The magnetization curve of the spin-(½, 1, ½) Heisenberg distorted diamond chain

Each cell n ∈ ℤ has spins aₙ, bₙ and cₙ of lengths ½, 1 and ½ (ħ = 1), and

H = H₀ − h Sᶻ_total, with H₀ = Σₙ [aₙ·bₙ + cₙ·aₙ₊₁ + 2 bₙ·cₙ + 0.5 (aₙ·cₙ + bₙ·aₙ₊₁)].

Bound M, the ground state's Sᶻ per cell, for h ≥ 0.

Bounds on energies, M and h are rounded outwards (lower ones down, upper ones up). Widths come from the printed bounds.

Let e(h) be the ground-state energy per cell. At h = 3.6, the translates of

K = 0.15 a₁·b₁ + 0.85 a₂·b₂ + c₁·a₂ + 0.75 b₁·c₁ + 1.25 b₂·c₂ + 0.15 a₁·c₁ + 0.35 a₂·c₂ + 0.5 b₁·a₂ − 0.1 aᶻ₁ − 3.5 aᶻ₂ − 1.25 bᶻ₁ − 2.35 bᶻ₂ − 1.6 cᶻ₁ − 2 cᶻ₂

add up to H. The lowest sectors of K begin at −5.247 for total Sᶻ = 1 (30 states), −5.285 for 2 (17), −5.247 for 3 (6) and −5.075 for 4 (1). So e(3.6) ≥ −5.285.

Below, L ≤ e comes in the same way from clusters of up to eight spins, with the best added operator that cancels between translates. These are separate certificates, which are not printed, and L(3.6) = −5.26277 improves on the bound from K. A matrix-product state with ⟨H₀⟩ ≤ ε and magnetization m (both rounded safely) gives e ≤ U = ε − hm, rounded up. Reversing all spins shows that M ≥ 0 for h > 0. A ground state at h is a trial state at h′, so (h′ − h)M ≤ U(h) − L(h′), and the best h′ on each side gives the last column. A cluster certificate proves M = 2 for h > 3.855.

h | ε | m | U | L | proved M
0 | −2.89511 | 0 | −2.89511 | −2.89562 | within ±0.00057
0.3 | −2.89511 | 0 | −2.89511 | −2.89562 | 0 to 0.00085
0.6 | −2.89511 | 0 | −2.89511 | −2.89562 | 0 to 0.0017
0.9 | −2.89511 | 0 | −2.89511 | −2.89562 | 0 to 0.25
1.2 | −2.445 | 0.4291 | −2.9599 | −2.969 | 0.21 to 0.68
1.5 | −1.66274 | 1 | −3.16274 | −3.16276 | 0.64 to 1.01
1.8 | −1.66274 | 1 | −3.46274 | −3.46276 | 0.99993 to 1.00002
2.1 | −1.66274 | 1 | −3.76274 | −3.76276 | 0.99996 to 1.00002
2.4 | −1.66274 | 1 | −4.06274 | −4.06276 | 0.99997 to 1.00003
2.7 | −1.66274 | 1 | −4.36274 | −4.36276 | 0.99998 to 1.00004
3 | −1.66274 | 1 | −4.66274 | −4.66276 | 0.99998 to 1.00005
3.3 | −1.66274 | 1 | −4.96274 | −4.96276 | 0.99998 to 1.00010
3.6 | −1.66274 | 1 | −5.26274 | −5.26277 | 0.99 to 1.38
3.9 | 2.125 | 2 | −5.675 | −5.675 | 2

The trial energy −2.89511 exceeds L(0.9) by at most 0.00051, so M ≤ 0.00051/(0.9 − h) below 0.9. For 0 < h ≤ 0.675, this keeps M within 0 to 0.0023. The trial state at h = 0 has, averaged over n, ⟨aₙ·bₙ⟩ = −0.983, ⟨cₙ·aₙ₊₁⟩ = −0.030, ⟨bₙ·cₙ⟩ = −0.995, ⟨aₙ·cₙ⟩ = 0.242 and ⟨bₙ·aₙ₊₁⟩ = −0.026.

The trial energy −1.66274 − h exceeds L(1.5) by at most 0.00002 and L(3.6) by at most 0.00003, so 1 − 0.00002/(h − 1.5) ≤ M ≤ 1 + 0.00003/(3.6 − h) in between. For 2.025 ≤ h ≤ 3.075, this keeps M within 0.99996 to 1.00006, where 1 is 1/2 of saturation. The trial state at h = 1.5 has, averaged over n, ⟨aᶻₙ⟩ = 0.483, ⟨bᶻₙ⟩ = 0.670, ⟨cᶻₙ⟩ = −0.153, ⟨aₙ·bₙ⟩ = 0.248, ⟨cₙ·aₙ₊₁⟩ = −0.158, ⟨bₙ·cₙ⟩ = −0.974, ⟨aₙ·cₙ⟩ = −0.008 and ⟨bₙ·aₙ₊₁⟩ = 0.399.

At h = 2.7, the rows 1.5 and 3.6 give (−3.16276 + 4.36274)/1.2 ≤ M ≤ (−4.36274 + 5.26277)/0.9. That interval depends on the cluster (a run of sites in the order a₁, b₁, c₁, a₂, …) as follows. The row a₁…c₂ beats the −5.285 of K on the same cluster, because K has only simple weights and no other added operator.

best of up to three clusters of each length, by the sum of both L | L(1.5) | L(3.6) | M(2.7) | width, as a part of saturation | time
a₁…a₂ | −3.1689 | −5.317 | 0.994 to 1.061 | 3.4% | 0.06 s
c₁…a₃ | −3.168 | −5.267 | 0.9956 to 1.0048 | 0.46% | 0.08 s
a₁…c₂ | −3.16334 | −5.26313 | 0.99950 to 1.00044 | 0.047% | 0.2 s
b₁…b₃ | −3.16281 | −5.26287 | 0.99994 to 1.00015 | 0.011% | 0.7 s
first table (up to 8 spins) | −3.16276 | −5.26277 | 0.99998 to 1.00004 | 0.0030% | 3 s

The rounded table can't prove an exactly flat plateau, but it limits how wide one can be. A state of magnetization M has ⟨H₀⟩ ≥ L + hM for every row of the first table. To be a ground state it must lie at or below every trial energy, which is possible only between the fields listed here for chosen values of M.

M | ⟨H₀⟩ ≥ | lowest h | highest h
0 | −2.89562 | 0 | (−2.445 + 2.89562)/0.4291 ≤ 1.06
1 | −1.66276 | (−1.66276 + 2.445)/(1 − 0.4291) ≥ 1.37 | (2.125 + 1.66276)/(2 − 1) ≤ 3.79